A donor in a flat parabolic wire and a perpendicular magnetic field

The confinement has ω_x = 4, and B = 4 lies along z. In effective atomic units and without spin, H = ½(p + A)² + 8x² − 1/r, with A = (0, 4x). Enclose E, the second level with even parity under (x, y) → (−x, −y), in the 2D continuum.

Bounds, including intermediate ones, are rounded outwards (lower ones down, upper ones up). Gaps and percentages come from the printed numbers.

Expanded, H = H₀ − 1/r with H₀ = ½p² + 16x² + 4x p_y. Its normal modes have Ω⁴ − 32Ω² = 0, or Ω = 0 and 5.6569. So its spectrum in the sector starts at E₀ ≈ 2.828.

Giving 0.175p² to the attraction puts its level n = 3/2 at −(2/9)/0.35. Then H₀ − 0.175p² has Ω⁴ − 20.8Ω² = 0, or Ω = 0 and 4.5607, so it's at least 2.2803. Together, E ≥ 1.6453.

To prove E ≥ ε, show that H − ε has at most one negative eigenvalue. For a share t of the kinetic energy, write H − ε = [t(p² + λ²)/2 − 1/r] + W. The bracket is diagonal in the Sturmians, which are Coulomb functions with the common exponent λ and ⟨1/r⟩ = 1. Its entries are tλn − 1, with n = radial nodes + |m| + ½, so only the first few are negative. If W ≥ 0, then W ≥ WP(PWP)⁻¹PW for any projector P (Aronszajn), and with P on a few Sturmians that leaves a finite matrix. For one function φ, with w = ⟨s, Wφ⟩ on each Sturmian s, the determinant changes sign, so that one negative eigenvalue is lifted, if ⟨φ, Wφ⟩ + Σw²/(tλn − 1) < 0. Sturmians left out of a table have w = 0.

Take t = 0.34, λ = 1.8 and ε = 1.74. Then H₀ − 0.17p² has Ω⁴ − 21.12Ω² = 0, or Ω = 0 and 4.5957, so it's at least 2.2978. That is at least ε + tλ²/2 = 2.2908, so W ≥ 0. For the single Sturmian φ with n, m = 3/2, 0,
  Wφ = [1.782/r − 3.36 + 16x² + 4x p_y]φ.
The table has each operator's element between s and φ at λ = 1. By scaling, w is their sum with the weights −3.36/1.8 ≈ −1.8667, 16/1.8³ ≈ 2.7435 and 4/1.8 ≈ 2.2222, plus 1.782 for s = φ.
s (n, m) | overlap | x² | x p_y | w | tλn − 1 | w²/(tλn − 1)
1/2, 0 | −1/2 | −9/8 | 0 | −2.153 | −0.694 | −6.679
3/2, 0 | 3/2 | 39/8 | 0 | 12.36 | −0.082 | −1863
5/2, 0 | −1 | −63/8 | 0 | −19.74 | 0.53 | 735.2
5/2, 2 | 0 | −25√6/16 | −√6/4 | −11.86 | 0.53 | 265.4
5/2, −2 | 0 | −25√6/16 | √6/4 | −9.139 | 0.53 | 157.6
7/2, 0 | 0 | 45/8 | 0 | 15.43 | 1.142 | 208.5
7/2, 2 | 0 | 11√30/16 | √30/8 | 11.85 | 1.142 | 123.0
7/2, −2 | 0 | 11√30/16 | −√30/8 | 8.809 | 1.142 | 67.95
9/2, 0 | 0 | −3/2 | 0 | −4.115 | 1.754 | 9.654
9/2, 2 | 0 | −3√10/8 | 0 | −3.253 | 1.754 | 6.033
9/2, −2 | 0 | −3√10/8 | 0 | −3.253 | 1.754 | 6.033
The last column and ⟨φ, Wφ⟩ = 12.36 add up to −280 < 0. That lifts one of the two negative eigenvalues, so E ≥ 1.74.

Now P takes all Sturmians with n ≤ N. The upper bound is Rayleigh–Ritz's in the same shells, with its own λ, and both are checked in interval arithmetic.
N | functions | λ | t | lower | upper | gap/binding | seconds, given λ
3/2 | 2 | 2.9 | 0.15 | 1.9 | 12.2 | 27 | 0.01
5/2 | 5 | 2.3 | 0.18 | 2.08 | 4.8 | 7.1 | 0.01
9/2 | 13 | 3 | 0.11 | 2.17 | 3.32 | 3.0 | 0.02
13/2 | 25 | 4 | 0.061 | 2.25 | 2.84 | 1.5 | 0.02
19/2 | 50 | 5 | 0.033 | 2.368 | 2.64 | 0.71 | 0.02
27/2 | 98 | 6 | 0.022 | 2.401 | 2.508 | 0.28 | 0.04
39/2 | 200 | 5 | 0.029 | 2.419 | 2.459 | 0.11 | 0.09
55/2 | 392 | 6 | 0.02 | 2.4399 | 2.4487 | 0.023 | 0.4
73/2 | 685 | 8 | 0.0114 | 2.4460 | 2.4476 | 0.0042 | 4
With E₀ ≈ 2.82843, the binding energy obeys 0.3808 ≤ E₀ − E ≤ 0.3825, and relative gaps use its lower end. The earlier lower bounds fall short of the best upper one by 211% (shared kinetic energy) and 186% (one-function projection).

Keeping only the lowest angular momenta, at N = 39/2 and the same λ, with t searched afresh:
max abs(m) | its weight in ψ at N = 73/2 (uncertified) | lower | upper
0 | 0.2659 | 1.71 | 9.3
2 | 0.4260 | 2.15 | 3.8
4 | 0.1748 | 2.27 | 3.09
6 | 0.0744 | 2.34 | 2.79
8 | 0.0323 | 2.382 | 2.64

The best Ritz function's moments (uncertified) are ⟨1/r⟩ ≈ 0.648, ⟨x²⟩ ≈ 0.100, ⟨y²⟩ ≈ 4.70 and ⟨L_z⟩ ≈ 0.185.

Other levels, bounded the same way:
sector | level | lower | upper | level − E ≥ | ≤
odd m | 1 | 2.11420 | 2.11459 | −0.33340 | −0.33141
even m | 1 | −0.78952 | −0.78948 | −3.23712 | −3.23548

Varying B:
B | E₀ | binding at least | at most
2.8 | 2.441 | 0.313 | 0.326
4 | 2.828 | 0.3808 | 0.3825
5.6 | 3.441 | 0.4869 | 0.4938